The second electron miniband of a nonpolar GaN/AlGaN superlattice with eight layers in 11.6 nm

At zero in-plane momentum, an electron's envelope u(z) has H = −(d/dz) p (d/dz) + V, with p = (38.1/m) meV nm² for a relative mass m. These model layers repeat without end:

layer | material | d (nm) | V (meV) | m
1 | Al0.5Ga0.5N | 0.5 | 850 | 0.26
2 | GaN | 2 | 0 | 0.2
3 | Al0.5Ga0.5N | 0.5 | 850 | 0.26
4 | GaN | 3 | 0 | 0.2
5 | Al0.5Ga0.5N | 0.8 | 850 | 0.26
6 | GaN | 2 | 0 | 0.2
7 | Al0.5Ga0.5N | 0.8 | 850 | 0.26
8 | GaN | 2 | 0 | 0.2

Enclose miniband 2 for all Bloch vectors, in meV.

All bounds are rounded outwards (lower ones down, upper ones up). Widths, gaps and percentages come from the printed bounds.

A free (Neumann) cut lets u jump, so it can only lower the levels. A hard (Dirichlet) one forces u = 0, and can only raise them. Neither leaves any dependence on the Bloch vector. Cutting all eight interfaces leaves boxes with levels V + p(jπ/d)², from j = 0 if free and j = 1 if hard. Here p ≈ 146.538, 190.50, 146.538, 190.50, 146.538, 190.50, 146.538, 190.50 and pπ²/d² ≈ 5785.1, 470.04, 5785.1, 208.91, 2259.8, 470.04, 2259.8, 470.04. Rounded outwards, the free levels start 0, 0, 0 and the hard ones 209, 471, 471.

Cutting through the middles of layers 1, 3, 5 and 7 leaves four wells.

between layers | lowest free levels ≥ | lowest hard levels ≤
1 and 3 | 126.3, 588.1 | 283.1
3 and 5 | 86.0, 359.7 | 138.1, 554.4
5 and 7 | 157.8 | 240.0, 968.7
7 and 1 | 141.3 | 260.2

Sorted, these put miniband 2 in [126.3, 240.0] and miniband 3 above 141.3, which doesn't separate them.

Each level is certified by a count. A layer's solution with end values u and w gives ⟨H − E⟩ = a(u² + w²) − 2buw, where q = √(|E − V|/p), a = pq cot qd and b = pq/sin qd (hyperbolic if E < V). Adding these forms gives an exact Schur complement, a cyclic matrix in which neighbouring interfaces couple by −b (the last by +b if u is antiperiodic). So the levels below E number Σ ⌊qd/π⌋, over layers with E > V, plus that matrix's negative pivots (Wittrick–Williams).

By Floquet theory the bottom of miniband 2 is the second antiperiodic level. At E = 152.6, with p and q unrounded in the later columns:

layer | E − V | q | qd | a | b
1 | −697.4 | 2.1815 | 1.091 | 401.02 | 242.13
2 | 152.6 | 0.8950 | 1.790 | −37.99 | 174.68
3 | −697.4 | 2.1815 | 1.091 | 401.02 | 242.13
4 | 152.6 | 0.8950 | 2.685 | −347.14 | 386.75
5 | −697.4 | 2.1815 | 1.745 | 339.79 | 115.14
6 | 152.6 | 0.8950 | 1.790 | −37.99 | 174.68
7 | −697.4 | 2.1815 | 1.745 | 339.79 | 115.14
8 | 152.6 | 0.8950 | 1.790 | −37.99 | 174.68

From the interface before layer 1, the diagonal is 363.03, 363.03, 363.03, 53.88, −7.35, 301.80, 301.80, 301.80 and the corner entry 174.68. These rounded entries have pivots 363, 202, 212, −223, 663, 282, 194, 0.70, of the same signs as the exact ones, so the count is 0 + 1 = 1 and the bottom is above 152.6.

The top of miniband 2 is the second periodic level. At E = 157.9:

layer | E − V | q | qd | a | b
1 | −692.1 | 2.1732 | 1.087 | 400.260 | 242.465
2 | 157.9 | 0.9104 | 1.821 | −44.295 | 179.003
3 | −692.1 | 2.1732 | 1.087 | 400.260 | 242.465
4 | 157.9 | 0.9104 | 2.731 | −398.691 | 434.781
5 | −692.1 | 2.1732 | 1.739 | 338.768 | 115.520
6 | 157.9 | 0.9104 | 1.821 | −44.295 | 179.003
7 | −692.1 | 2.1732 | 1.739 | 338.768 | 115.520
8 | 157.9 | 0.9104 | 1.821 | −44.295 | 179.003

From the interface before layer 1, the diagonal is 355.965, 355.965, 355.965, 1.569, −59.923, 294.473, 294.473, 294.473 and the corner entry −179.003. These rounded entries have pivots 356, 191, 188, −311, 548, 270, 176, −0.43, of the same signs as the exact ones, so the count is 0 + 2 = 2 and the top is below 157.9.

Bisecting on the same count gives the levels for each choice of cut:

cut at | bottom ≥ | top ≤ | excess over the last row's width | time
every interface | 0 | 471 | 8940% | –
every barrier | 126.3 | 240.0 | 2082% | 0.4 s
middle of layer 1 only | 149.7 | 184.4 | 566% | 0.1 s on average
middle of layer 2 only | 140.5 | 173.3 | 530% | –
middle of layer 3 only | 135.6 | 161.1 | 389% | –
middle of layer 4 only | 108.2 | 188.0 | 1432% | –
middle of layer 5 only | 152.01 | 158.01 | 15% | –
middle of layer 6 only | 151.30 | 159.21 | 52% | –
middle of layer 7 only | 149.8 | 165.7 | 205% | –
middle of layer 8 only | 146.3 | 186.1 | 664% | –
no cut | 152.66 | 157.87 | – | 0.1 s

The free cut in layer 3 loses about 17 at the bottom. Adding γu² just after it and subtracting γu² just before it changes nothing in the uncut crystal, but makes the bound 149.52 at γ = −190, 152.65 at γ = −380 and 139.35 at γ = −760 meV nm. These γ are chosen from the uncut crystal's edge state, as about half, once and twice its p(du/dz)/u ≈ −379 there.

With no cut, the bottom is also at most 152.67 and the top at least 157.86, so the width lies in [5.19, 5.21]. Miniband 1 ends in [102.51, 102.52], so the gap below lies in [50.14, 50.16]. Miniband 3 starts in [187.97, 187.98], so the gap above lies in [30.10, 30.12].